8 repelling beads joined by 14 springs

Classical beads a to h move in three dimensions. Each of the springs ab, ac, ah, bc, bd, bh, cd, de, df, ef, eg, eh, fg, gh has the energy r²/2, and each of the 28 pairs of beads adds 1/r², r being their distance. Springs can cross. Enclose the lowest energy E₀.

Bounds are rounded outwards (lower ones down, upper ones up), the best c down, and energies in other dimensions up. Unless stated otherwise, gaps come from the printed bounds, and shares of the gap are rounded so that they add up.

For any w > 0, 1/r² ≥ m(w) − wr²/2 with m = √(2w), and equality at w = 2/r⁴. Giving each pair a weight w leaves Σ m(w) plus a quadratic form in the positions, with the matrix Ω = L − L(w), where L is the springs' graph Laplacian and L(w) that of the weights. So Ω ⪰ 0 proves E₀ ≥ Σ m(w).

Equal weights. The degrees are 3, 4, 3, 4, 4, 3, 3, 4, and det(λ − L) = λ(λ − 4)²(λ − 6)(λ² − 6λ + 6)(λ² − 8λ + 14). Its lowest nonzero root, 1.2679, must cover the eigenvalue 8w of L(w), so w = 0.1584 (rounded down) and E₀ ≥ 15.75.

Paths. There are 14, 12, 2 pairs at graph distances D = 1, 2, 3. Try w = c/D⁴. By Cauchy–Schwarz a pair's r² is at most D times the sum of r² along a shortest path, so it loads each spring there by c/D³, shared equally among such paths. The loads, divided by c, are
ah cd df gh: 1 + (5/2)/8 + (3/4)/27 = 1.3403
bd bh de eh: 1 + (5/2)/8 + (1/4)/27 = 1.3218
ac fg: 1 + 1/8 + (1/2)/27 = 1.1435
ab bc ef eg: 1 + (1/2)/8 + (1/4)/27 = 1.0718
Loads up to 1 keep Ω ⪰ 0, so c ≈ 0.7461. The unrounded c gives m ≈ 1.2216, 0.3054, 0.1357 and E₀ ≥ 21.03. Testing Ω directly allows c = 0.7869, for 21.60.

Free weights. E is convex in the Gram matrix of the beads, so its minimum in 7 dimensions is easy to find, and its unrounded distances give the best w, here rounded down.
pairs | D | r | w | m | r in 3D
ab bc ef eg | 1 | 1.168 | 1.07 | 1.4629 | 1.17
ac fg | 1 | 1.305 | 0.69 | 1.1747 | 1.31
ah cd df gh | 1 | 1.355 | 0.593 | 1.0890 | 1.36
bd bh de eh | 1 | 1.306 | 0.688 | 1.1730 | 1.30
ad ch dg fh | 2 | 2.031 | 0.117 | 0.4837 | 2.03
ae bf bg ce | 2 | 2.273 | 0.0749 | 0.3870 | 2.22
ag cf | 2 | 2.623 | 0.0422 | 0.2905 | 2.68
be | 2 | 1.875 | 0.161 | 0.5675 | 1.93
dh | 2 | 1.755 | 0.21 | 0.6481 | 1.76
af cg | 3 | 2.929 | 0.0271 | 0.2328 | 2.98
Ω has the diagonal 0.386, 0.173, 0.386, 0.994, 0.173, 0.386, 0.386, 0.994, and exact elimination finds only the positive pivots 0.386, 0.160, 0.04, 0.197, 0.01, 0.01, 0.009. So E₀ ≥ 22.994. Weights of 14 digits (<0.01 s) give 23.0205, and with the best of 150 descents in 3D,
23.0205 ≤ E₀ ≤ 23.0239.

Relative to the upper bound, the gap is 32% with equal weights, 8.7% with paths, 6.2% with the best c and 0.015% with free weights. The relaxed optimum spans 4 dimensions (numerically), with Σx² = 8.03, 3.24, 0.606, 0.333 along its principal axes. The trial has Σx² = 8.17, 3.25, 0.847. Of the gap, from unrounded values, under 0.1% is the quadratic form Ω, and the tangents lose over 99.9%, led by the rows of ae (48.8%), be (26.8%) and ag (14.1%). The best energies found in 1D (36.2817) and in 2D (23.5132) obey the same bound.